An off-centre donor in a flat parabolic dot and a perpendicular magnetic field

The confinement has ω_x = 0.25 and ω_y = 0.25, and B = 1 lies along z. In effective atomic units and without spin, H = ½(p + A)² + 0.03125(x − 0.5)² + 0.03125y² − 1/r, with A = (−½y, ½x). Enclose E, the lowest level, in the 2D continuum.

Bounds, including intermediate ones, are rounded outwards (lower ones down, upper ones up). Gaps and percentages come from the printed numbers.

Expanded, H = H₀ − 1/r with H₀ = ½p² + (5/32)r² − 0.03125x + ½L_z + 0.0078125. Its normal modes have Ω⁴ − 1.125Ω² + 1/256 = 0, or Ω = 0.05902 and 1.059. So its spectrum starts at E₀ ≈ 0.5590.

By the diamagnetic inequality, 0.4975(p + A)² − 1/r ≥ −2/0.995. The rest of H is at least 0.017, so E ≥ −1.994. Giving 0.095p² to the attraction puts its level n = 1/2 at −2/0.19. Then H₀ − 0.095p² has Ω⁴ − 1.00625Ω² + 9.766e-6 = 0, or Ω = 0.003115 and 1.003; and a classical minimum of −0.11875, so it's at least 0.384. Together, E ≥ −10.143. From above, the trial function e^(−λr) with n, m = 1/2, 0 has ⟨H⟩ = 0.5λ² − 2λ + 0.0078125 + (15/64)/λ², and λ = 2.1 gives E ≤ −1.934.

To prove E ≥ ε, show that H − ε has no negative eigenvalue. For a share t of the kinetic energy, write H − ε = [t(p² + λ²)/2 − 1/r] + W. The bracket is diagonal in the Sturmians, which are Coulomb functions with the common exponent λ and ⟨1/r⟩ = 1. Its entries are tλn − 1, with n = radial nodes + |m| + ½, so only the first few are negative. If W ≥ 0, then W ≥ WP(PWP)⁻¹PW for any projector P (Aronszajn), and with P on a few Sturmians that leaves a finite matrix. For one function φ, with w = ⟨s, Wφ⟩ on each Sturmian s, the determinant changes sign, so that one negative eigenvalue is lifted, if ⟨φ, Wφ⟩ + Σw²/(tλn − 1) < 0. Sturmians left out of a table have w = 0.

Take t = 0.19, λ = 6 and ε = −3.3. Then H₀ − 0.095p² has Ω⁴ − 1.00625Ω² + 9.7656e-6 = 0, or Ω = 0.00311529 and 1.00312; and a classical minimum of −0.11875, so it's at least 0.38436. That is at least ε + tλ²/2 = 0.12, so W ≥ 0. For the single Sturmian φ with n, m = 1/2, 0, which L_z annihilates,
  Wφ = [2.43/r − 14.6921875 + (5/32)r² − 0.03125x]φ.
The table has each operator's element between s and φ at λ = 1. By scaling, w is their sum with the weights −14.6921875/6 ≈ −2.4487, 0.15625/6³ ≈ 7.2338e-4 and −0.03125/6² ≈ −8.6806e-4, plus 2.43 for s = φ.
s (n, m) | overlap | r² | x | w | tλn − 1 | w²/(tλn − 1)
1/2, 0 | 1/2 | 3/4 | 0 | 1.206 | −0.43 | −3.382
3/2, 0 | −1/2 | −9/4 | 0 | 1.223 | 0.71 | 2.107
3/2, 1 | 0 | 0 | 3√2/8 | −4.604e-4 | 0.71 | 3.0e-7
3/2, −1 | 0 | 0 | 3√2/8 | −4.604e-4 | 0.71 | 3.0e-7
5/2, 0 | 0 | 9/4 | 0 | 0.001628 | 1.85 | 1.4e-6
5/2, 1 | 0 | 0 | −√6/8 | 2.658e-4 | 1.85 | 3.8e-8
5/2, −1 | 0 | 0 | −√6/8 | 2.658e-4 | 1.85 | 3.8e-8
7/2, 0 | 0 | −3/4 | 0 | −5.425e-4 | 2.99 | 9.8e-8
The last column and ⟨φ, Wφ⟩ = 1.206 add up to −0.069 < 0. That lifts the bracket's only negative entry, so E ≥ −3.3.

A mixture φ = Σ c·s does better, at t = 0.18, λ = 5 and ε = −2.02. Then H₀ − 0.09p² has Ω⁴ − 1.0125Ω² + 3.90625e-5 = 0, or Ω = 0.00621142 and 1.00621; and a classical minimum of −0.05625, so it's at least 0.44996. That covers ε + tλ²/2 = 0.23. With ⟨X⟩ for ⟨s, Xφ⟩ at λ = 5,
  w = ⟨s, Wφ⟩ = 4.1·n·c − 10.4721875⟨1⟩ + 0.15625⟨r²⟩ − 0.03125⟨x⟩, as L_z annihilates φ.
s (n, m) | c | ⟨1⟩ | ⟨r²⟩ | ⟨x⟩ | w | tλn − 1 | w²/(tλn − 1)
1/2, 0 | 15 | 2.000 | 0.1980 | 0 | 9.837 | −0.55 | −175.9
3/2, 0 | −5 | −3.200 | −0.7860 | 0 | 2.638 | 0.35 | 19.88
3/2, 1 | 0 | 0 | 0 | 0.7000 | −0.02188 | 0.35 | 0.0014
3/2, −1 | 0 | 0 | 0 | 0.7000 | −0.02188 | 0.35 | 0.0014
5/2, 0 | 1 | 1.500 | 1.230 | 0 | −5.266 | 1.25 | 22.18
5/2, 1 | 0 | 0 | 0 | −0.7961 | 0.02488 | 1.25 | 5.0e-4
5/2, −1 | 0 | 0 | 0 | −0.7961 | 0.02488 | 1.25 | 5.0e-4
7/2, 0 | 0 | −0.3000 | −0.9540 | 0 | 2.993 | 2.15 | 4.167
7/2, 1 | 0 | 0 | 0 | 0.3637 | −0.01137 | 2.15 | 6.0e-5
7/2, −1 | 0 | 0 | 0 | 0.3637 | −0.01137 | 2.15 | 6.0e-5
9/2, 0 | 0 | 0 | 0.3720 | 0 | 0.05813 | 3.05 | 0.0011
9/2, 1 | 0 | 0 | 0 | −0.06708 | 0.002096 | 3.05 | 1.4e-6
9/2, −1 | 0 | 0 | 0 | −0.06708 | 0.002096 | 3.05 | 1.4e-6
11/2, 0 | 0 | 0 | −0.06000 | 0 | −0.009375 | 3.95 | 2.2e-5
Here Σ cw = 129.1 and the last column sums to −129.7. Their total is negative, so E ≥ −2.02.

Now P takes all Sturmians with n ≤ N. The upper bound is Rayleigh–Ritz's in the same shells, with its own λ, and both are checked in interval arithmetic.
N | functions | λ | t | lower | upper | gap/binding | seconds, given λ
1/2 | 1 | 6 | 0.19 | −3.2 | −1.93 | 0.51 | 0.01
3/2 | 4 | 2.5 | 0.194 | −1.9404 | −1.93667 | 0.0015 | 0.02
5/2 | 9 | 2 | 0.19 | −1.93711 | −1.936712 | 1.6e-4 | 0.01
9/2 | 25 | 2 | 0.19 | −1.9367354 | −1.93672927 | 2.5e-6 | 0.02
13/2 | 49 | 3 | 0.19 | −1.93672970 | −1.93672958 | 4.8e-8 | 0.02
With E₀ ≈ 0.559016994, the binding energy obeys 2.49574657 ≤ E₀ − E ≤ 2.49574670, and relative gaps use its lower end. The earlier lower bounds fall short of the best upper one by 2.3% (diamagnetic inequality), 329% (shared kinetic energy), 55% (one-function projection) and 3.3% (mixture).

Perturbation theory from −2 adds 17/256 at first order, and −0.003791 (|m| = 0) and −8.011e-5 (|m| = 1) at second order. Its total, −1.937465, is below the best lower bound by 0.029% of the binding energy.

The best Ritz function's moments (uncertified), with the first trial's in brackets, are ⟨1/r⟩ ≈ 4.10 (4.20), ⟨x²⟩ ≈ 0.170 (0.170), ⟨y²⟩ ≈ 0.170 (0.170), ⟨x⟩ ≈ 0.00423 (0) and ⟨L_z⟩ ≈ −1.16e-5 (0). The weights of abs(m) = 0, 1 and 2 are 0.999970, 2.9e-5 and 1.8e-9.

Varying B:
B | E₀ | binding at least | at most
0.35 | 0.3052 | 2.2802 | 2.2803
0.7 | 0.4301 | 2.3888 | 2.3889
1 | 0.5590 | 2.4957 | 2.4958
1.4 | 0.7433 | 2.6405 | 2.6406

The lowest level of H + gx is concave in g, and its slope is the mean ⟨x⟩. So the chords between lower bounds at ±g and E ≤ −1.93672958 enclose that mean.
g | lower at g | lower at −g | mean ≥ | ≤
0.009 | −1.93669713 | −1.93677323 | 0.0036 | 0.0049
0.0009 | −1.93672595 | −1.93673356 | 0.00403 | 0.00443
0.00009 | −1.93672932 | −1.93673008 | 0.0028 | 0.0056